When does a Dirac level dive? Critical couplings of the softened Coulomb field (1 − e^(−3r))/r in two dimensions

In the continuum in two dimensions (ħ = c = 1, unit mass), the radial Dirac equations are G′ + κG/r = (1 + E − V)F and F′ − κF/r = (1 − E + V)G. Here V = −ζf, with f = (1 − e^(−3r))/r. For κ = −1/2, 1/2 and −3/2, bound the ζ at which the lowest level reaches the lower continuum, E = −1. Errors are relative to that ζ.

Bounds are rounded outwards (lower ones down, upper ones up). Errors come from the printed numbers.

At E = −1, eliminating F leaves the form ∫[(G′ + κG/r)²/(ζf) + (2 − ζf)G²] dr, which is positive until the level dives. Completing the square with any y(r) gives ζ ≥ inf L, where L = (2 + y′ − 2κy/r)/((1 + y²)f). Setting the form to zero for a trial G, with averages in G², gives ζ ≤ (1 + √(1 + PK))/P, with P = ⟨f⟩ and K = ⟨(G′/G + κ/r)²/f⟩. From a simple start, and with coefficients from convex optimization, each step adds the term that does best and can be rounded and proved in interval arithmetic, with near ties going to the shorter formula. A few of the others, picked by rank, are compared with it, using unrounded and uncertified optima. The tables give L at a few radii, the lower bound's error, and the time to round and prove it. Errors are measured from the middle of a validated node count's interval.

Take κ = −1/2.
1. With y = 0.5, L = (2 + 0.5/r)/(1.25f) ≥ 1.47, tightest at r ≈ 0.34.
2. Adding r/(2 + r) removes 96% of the error. That gain would be 99% as large with e^(−r) and 46% with 1/(0.2 + r). With y = 0.06 + 2.81r/(2 + r), y′ + y/r = 0.06/r + 2.81(4 + r)/(2 + r)² and L ≥ 1.909, tightest at r ≈ 0.18 and 0.99.
3. Adding r/√(0.04 + r²) removes 74% of the error. That gain would be 98% as large with r e^(−5r) and 41% with r/(0.25 + r²). With y = 0.012 + 2.72r/(2 + r) + 0.0596r/√(0.04 + r²), y′ + y/r = 0.012/r + 2.72(4 + r)/(2 + r)² + 0.298(2 + 25r²)/(1 + 25r²)^(3/2) and L ≥ 1.9239, tightest at r ≈ 0.082, 0.25 and 0.68.
4. Adding r e^(−0.5r) removes 72% of the error. That gain would be 91% as large with e^(−r) and 26% with r/√(0.0025 + r²). With y = 0.0085 + 3.44r/(2 + r) + 0.0691r/√(0.04 + r²) − 0.3736r e^(−0.5r), y′ + y/r = 0.0085/r + 3.44(4 + r)/(2 + r)² + 0.3455(2 + 25r²)/(1 + 25r²)^(3/2) + 0.1868(r − 4)e^(−0.5r) and L ≥ 1.9277, tightest at r ≈ 0.057, 0.31 and 0.99.
A node count gives 1.92919 < ζ < 1.92920.
step | L(0.04) | L(0.19) | L(0.44) | L(0.89) | L(2) | error | time
1 | 4.10 | 1.62 | 1.51 | 1.96 | 3.61 | 24% | 6 ms
2 | 2.174 | 1.910 | 1.923 | 1.912 | 1.965 | 1.0% | 20 ms
3 | 1.9389 | 1.9248 | 1.9250 | 1.9262 | 2.0098 | 0.27% | 80 ms
4 | 1.9317 | 1.9302 | 1.9284 | 1.9278 | 1.9288 | 0.077% | 0.1 s
G = √r e^(−1.7r) has P = 51/32 = 1.59375 and K = ⟨1.7²/f⟩ ≈ 2.12736, so ζ ≤ 1.943 (0.72%).

Take κ = 1/2.
1. With y = −0.5, L = (2 + 0.5/r)/(1.25f) ≥ 1.47, tightest at r ≈ 0.34.
2. Adding 1/√r removes 93% of the error. That gain would be 95% as large with r/(0.2 + r). With y = 1.3 − 1.163/√r, y′ − y/r = −1.3/r + 1.7445/r^(3/2) and L ≥ 2.469, tightest at r ≈ 0.19 and 0.72.
3. Adding r e^(−2r) removes 48% of the error. That gain would be 90% as large with e^(−5r). With y = 1.5 − 1.18/√r − 0.81r e^(−2r), y′ − y/r = −1.5/r + 1.77/r^(3/2) + 1.62r e^(−2r) and L ≥ 2.507, tightest at r ≈ 0.27 and 0.94.
A node count gives 2.54796 < ζ < 2.54797.
step | L(0.05) | L(0.2) | L(0.48) | L(0.96) | L(2) | error | time
1 | 3.45 | 1.60 | 1.53 | 2.05 | 3.61 | 42% | 6 ms
2 | 2.922 | 2.471 | 2.496 | 2.511 | 3.211 | 3.1% | 40 ms
3 | 3.011 | 2.516 | 2.516 | 2.508 | 2.763 | 1.6% | 70 ms
G = r^(3/2) e^(−2.6r) has P = 88998/68921 ≈ 1.29130 and K = ⟨(2/r − 2.6)²/f⟩ ≈ 3.32854, so ζ ≤ 2.5570 (0.35%). G = r^(5/2) e^(−6.8√r) has P ≈ 1.25024 and K = ⟨(3/r − 3.4/√r)²/f⟩ ≈ 3.04829, so ζ ≤ 2.5543 (0.25%).

Take κ = −3/2.
1. With y = 0.7, L = (2 + 2.1/r)/(1.49f) ≥ 2.65, tightest at r ≈ 0.59.
2. Adding 1/(2 + r) removes 98% of the error. That gain would be 98% as large with ln(1 + 2r). With y = 2.66 − 5.205/(2 + r), y′ + 3y/r = 7.98/r − 10.41(3 + r)/(r(2 + r)²) and L ≥ 3.036, tightest at r ≈ 0.32 and 1.0.
3. Adding r/(4 + r²) removes 52% of the error. That gain would be 76% as large with √r. With y = 3 − 5.897/(2 + r) − 0.532r/(4 + r²), y′ + 3y/r = 9/r − 11.794(3 + r)/(r(2 + r)²) − 1.064(8 + r²)/(4 + r²)² and L ≥ 3.0391, tightest at r ≈ 0.35 and 0.84.
A node count gives 3.04192 < ζ < 3.04193.
step | L(0.2) | L(0.36) | L(0.65) | L(1.1) | L(2) | error | time
1 | 3.72 | 2.87 | 2.66 | 3.00 | 4.10 | 13% | 6 ms
2 | 3.0545 | 3.0370 | 3.0394 | 3.0365 | 3.0738 | 0.19% | 60 ms
3 | 3.0562 | 3.0391 | 3.0397 | 3.0401 | 3.0402 | 0.093% | 0.2 s
G = r^(3/2) e^(−2.6r) has P = 88998/68921 ≈ 1.29130 and K = ⟨2.6²/f⟩ ≈ 5.90603, so ζ ≤ 3.0490 (0.23%). G = r³ e^(−8.2√r) has P ≈ 1.29165 and K = ⟨(1.5/r − 4.1/√r)²/f⟩ ≈ 5.89501, so ζ ≤ 3.0465 (0.15%).

The local and trial bounds alone prove that κ = −1/2 dives before κ = 1/2, and prove that κ = 1/2 dives before κ = −3/2.